Stability against breakup of charges (+4, −1, −1, −1, −1) of masses (5, 5, 1.5, 1, 1)

Five point charges move in continuous three-dimensional space, with H = Σ pᵢ²/2mᵢ + Σᵢ<ⱼ qᵢqⱼ/rᵢⱼ and ħ = 1. Particles 1 to 5 have charges +4, −1, −1, −1, −1 and masses 5, 5, 1.5, 1, 1. E is the bottom of the spectrum, at zero total momentum, with identical particles symmetric in space. Labels such as 12 name groups of particles. Is there a bound state, and by how much?

All bounds are rounded outwards (lower ones down, upper ones up). Percentages come from the printed numbers and, except the first trial function's, are rounded down.

By the HVZ theorem the continuum starts at the lowest breakup into two fragments. A trial energy proves binding only against lower bounds on those. A fragment with no attraction counts as 0, and a pair with attraction −g/r and ν = 1/mᵢ + 1/mⱼ has −g²/(2ν). Triples are bounded below by a verified local energy (Barta) or by their pairs, and quadruples by a splitting into triples. Upper bounds come from Gaussians or from their own breakups. Rounded outwards:
12: g = 4, ν = 0.4, energy −20
13: g = 4, ν = 13/15, energy [−9.2308, −9.2307]
14, 15: g = 4, ν = 1.2, energy [−6.6667, −6.6666]
123: [−26.0282, −25.9835], at least 29% below its pair 12
124, 125: [−24.1788, −24.1376], at least 20% below its pair 12
134, 135: [−13.6883, −13.6658], at least 48% below its pair 13
145: [−11.3978, −11.3785], at least 70% below its pair 14
1234, 1235: [−28.4430, −28.2686]
1245: [−26.8397, −26.6829]
1345: [−16.5609, −16.4409]

The breakups, up to symmetry, are:
fragments | their charges | energy
1234 + 5 | +1, −1 | [−28.4430, −28.2686]
1245 + 3 | +1, −1 | [−26.8397, −26.6829]
123 + 45 | +2, −2 | [−26.0282, −25.9835]
124 + 35 | +2, −2 | [−24.1788, −24.1376]
345 + 12 | −3, +3 | −20
1345 + 2 | +1, −1 | [−16.5609, −16.4409]
134 + 25 | +2, −2 | [−13.6883, −13.6658]
145 + 23 | +2, −2 | [−11.3978, −11.3785]
245 + 13 | −3, +3 | [−9.2308, −9.2307]
234 + 15 | −3, +3 | [−6.6667, −6.6666]
2345 + 1 | −4, +4 | 0
The lowest is 1234 + 5. If the lowest breakup has oppositely charged fragments, their 1/r tail binds them. Here every breakup is of that type. So the system is bound whatever a trial function gives.

A first trial function is exp(−Σ aᵢⱼrᵢⱼ²), with a₁₂ = 28, a₁₃ = 3.4, a₁₄ = a₁₅ = 0.74 and the rest zero. Its kinetic energy is (3/2)Σaν ≈ (3/2)(28 × 0.4 + 3.4 × 13/15 + 2 × 0.74 × 1.2) ≈ 23.88. Each ⟨1/r⟩ is √(8/(πΩ)), where Ω is the pair's resistance in a network of conductances aᵢⱼ: Ω₁₂ = 0.03571, Ω₁₃ = 0.2941, Ω₁₄ = Ω₁₅ = 1.351, Ω₂₃ = 0.3298, Ω₂₄ = Ω₂₅ = 1.387, Ω₃₄ = Ω₃₅ = 1.645, Ω₄₅ = 2.703. The potential energy is −4 × 8.445 − 4 × 2.943 − 8 × 1.373 + 2.779 + 2 × 1.355 + 2 × 1.244 + 0.9706 ≈ −47.59. The total, about −23.71, is 17% short of −28.4430.

Sums of such Gaussians, symmetrized and with every aᵢⱼ locally optimized as a random search adds terms, under a growing cap on their widths, give in ball arithmetic the upper bounds U. Margins are relative, and rounded down.
Gaussians | U | margin below −28.4430 | below −28.2686 (no proof) | seconds
1 | −24.53 | −13.8% | −13.3% | 0.02
4 | −28.13 | −1.11% | −0.491% | 0.1
12 | −29.08 | 2.23% | 2.87% | 0.6
35 | −29.2849 | 2.95% | 3.59% | 1.6
100 | −29.3248 | 3.10% | 3.73% | 5.8
300 | −29.3304 | 3.11% | 3.75% | 29

U first passes −28.4430 with 12 Gaussians. The system is bound, by at least 0.887. A separate splitting of H into triples gives E ≥ −29.762, so the binding energy is at most 1.50.

In the last trial state (⟨1/r⟩ is rounded so as to raise the energy, and ⟨r⟩ is uncertified):
pairs | qᵢqⱼ | ⟨1/r⟩ | ⟨r⟩ | ⟨r⟩ of the pair alone
12 | −4 | 9.8578 | 0.153 | 0.150
13 | −4 | 3.6034 | 0.435 | 0.325
14, 15 | −4 | 1.9774 | 0.826 | 0.450
23 | +1 | 3.2017 | 0.453 | –
24, 25 | +1 | 1.8743 | 0.834 | –
34, 35 | +1 | 1.4717 | 0.962 | –
45 | +1 | 1.1106 | 1.24 | –